A ±J spin glass on the square lattice, repeating every 20 sites

The infinite square lattice consists of the integer points (x, y), with metric R² = x² + y². Spins σ = ±1 have H = −Σ J σσ′, with bonds on the pairs at R² = 1. The couplings have periods (5,0) and (0,4). Counting x from 0 along each row, the rows y = 0 to 3 of a cell are abcde, fghij, klmno, pqrst. Two letters name a bond, which may cross into the next cell. Unless listed, J = 1.

Sample 1: J = −1 on di, ds, et, fg, hi, kl, ko, kp, no, ot, pq, pt.
Sample 2: J = −1 on bq, ch, cr, di, mn, no, st.
Sample 3: J = −1 on ab, ds, no.
Sample 4: J = −1 on ae, af, ap, de, ij, kl, ko, lq, no, ot, pq, pt, rs.

Bound each sample's ground-state energy per cell, E₀, over all configurations of the infinite lattice.

Per cell, E = −S + 2W, where S is the sum of the strengths |J|, and W is that sum over the broken (positive) terms. A loop with a negative product of J is frustrated: it must break a bond. If such loops are weighted so that those through each term add to at most its strength, their total weight is at most W. Those tried here repeat no letter, and loops must close in the infinite lattice.

Sample 1 has S = 40. Its shortest candidates have 4 terms (abgf, abqp, cdsr, deji, fjok, hinm, ijon, klqp), and the best weights give W ≥ 6.
The certificate puts weight 1 on abgf, cdsr, deji, fjok, hinm, klqp. So E₀ ≥ −40 + 2·6 = −28.
Setting σ = +1 only on f, i, k, n, s, t breaks af, fj, ij, mn, pq, rs, so W = 6 and E₀ = −28. A ground state can break terms with spare strength only at zero density, and here these are ae, ap, bc, bq, ch, et, gh, gl, lm, mr, no, ns, ot, pt, qr, st.

Sample 2 has S = 40. Its shortest candidates have 4 terms (abqp, bchg, cdsr, deji, dets, hinm, ijon, mnsr), and the best weights give W ≥ 5.
The certificate puts weight 1 on abqp, bchg, cdsr, deji, hinm. So E₀ ≥ −40 + 2·5 = −30.
Setting σ = +1 only on b, c, d, n, s breaks ab, bg, de, in, rs, so W = 5 and E₀ = −30. Strength is spare on ae, af, et, fg, fj, fk, gl, jo, kl, ko, kp, lm, lq, mr, no, ns, ot, pt, qr, st.

Sample 3 has S = 40. Its shortest candidates have 4 terms (abgf, abqp, cdsr, dets, ijon, nots), and the best weights give W ≥ 3.
The certificate puts weight 1 on abgf, dets, ijon. So E₀ ≥ −40 + 2·3 = −34.
Setting σ = +1 on the whole cell breaks ab, ds, no, so W = 3 and E₀ = −34.

Sample 4 has S = 40. Its shortest candidates have 4 terms (abgf, aetp, cdsr, dets, fglk, fjok, klqp, kotp, lmrq, mnsr), and the best weights give W ≥ 5.
The certificate puts weight 1 on abgf, aetp, fjok, klqp, mnsr. So E₀ ≥ −40 + 2·5 = −30.
Setting σ = +1 only on e, f, j, k, o, p breaks et, fg, ko, lq, rs, so W = 5 and E₀ = −30. Strength is spare on bc, bq, cd, ch, cr, de, di, ds, ej, gh, gl, hi, hm, ij, in, lm, no, ot, qr, st.

All this took 3 s.